IMS localization for one electron and a row of nuclei

(a) One electron has H = −∇² − Σ2Zᵢ/rᵢ in Rydberg units, with fixed charges Z = (3, 2, 3, 3) on a line at x = (0, 9/2, 9, 15). Enclose its lowest energy E₀, without the nuclei's repulsion.
(b) As in (a), with x = (0, 15, 30, 50).
(c) As in (a), with x = (0, 24, 48, 80).

Bounds are rounded outwards (lower ones down, upper ones up), and each ramp's cost is rounded up. Percentage gaps come from the rounded numbers as printed.

(a) Sharing the kinetic energy in proportion to the charges gives the united atom's energy. The united atom gives E₀ ≥ −(3 + 2 + 3 + 3)² = −121. To use the distances, write H = ΣJHJ − Σ|∇J|² for cut-offs J on overlapping slabs, with ΣJ² = 1. A cosine ramp of width w costs π²/(4w²) < 5/(2w²), and a slab pays for its narrower ramp. With the kinetic energy a slab's own nucleus gives at least −Z², and each other one at least −2Z over its distance from the slab.

With the ramps on [3/2, 7/2], [6, 8] and [21/2, 25/2], the slabs give
  around x = 0: −9 − 4 − 12/11 − 12/23 − 5/8 = −30841/2024 > −15.3
  around x = 9/2: −4 − 4 − 6 − 6/7 − 5/8 = −867/56 > −15.5
  around x = 9: −9 − 1 − 8/3 − 12/5 − 5/8 = −1883/120 > −15.7
  around x = 15: −9 − 4/7 − 2/3 − 4 − 5/8 = −2497/168 > −14.9
and E₀ is at least the least of these.

The 1s state of charge Z has ⟨1/r⟩ = 1/R − (1/R + Z)e^(−2ZR) about a point at distance R. The 1s state at x = 9 gives E₀ ≤ −9 − 2/3 + 56e^(−54)/3 − 8/9 + 116e^(−27)/9 − 1 + 19e^(−36) < −11.5.

So −15.7 ≤ E₀ ≤ −11.5, a gap of 37% of the upper bound's size.

(b) The united atom gives E₀ ≥ −(3 + 2 + 3 + 3)² = −121.

With the ramps on [6, 10], [24, 28] and [36, 40], the slabs give
  around x = 0: −9 − 4/5 − 3/10 − 3/20 − 5/32 = −333/32 > −10.41
  around x = 15: −4 − 1 − 3 − 3/11 − 5/32 = −2967/352 > −8.43
  around x = 30: −9 − 1/4 − 4/9 − 3/5 − 5/32 = −15049/1440 > −10.46
  around x = 50: −9 − 1/6 − 4/21 − 1 − 5/32 = −2355/224 > −10.52
and E₀ is at least the least of these.

The 1s state at x = 30 gives E₀ ≤ −9 − 1/5 + 91e^(−180)/5 − 4/15 + 184e^(−90)/15 − 3/10 + 183e^(−120)/10 < −9.76.

So −10.52 ≤ E₀ ≤ −9.76, a gap of 7.8% of the upper bound's size.

(c) The united atom gives E₀ ≥ −(3 + 2 + 3 + 3)² = −121.

With the ramps on [10, 16], [41, 46] and [59, 64], the slabs give
  around x = 0: −9 − 1/2 − 3/16 − 3/32 − 5/72 = −2837/288 > −9.86
  around x = 24: −4 − 3/5 − 3 − 3/17 − 1/10 = −1339/170 > −7.88
  around x = 48: −9 − 6/41 − 4/17 − 3/8 − 1/10 > −9.86
  around x = 80: −9 − 6/59 − 4/35 − 6/11 − 1/10 = −89601/9086 > −9.87
and E₀ is at least the least of these.

The 1s state at x = 48 gives E₀ ≤ −9 − 1/8 + 145e^(−288)/8 − 1/6 + 73e^(−144)/6 − 3/16 + 291e^(−192)/16 < −9.47.

So −9.87 ≤ E₀ ≤ −9.47, a gap of 4.2% of the upper bound's size.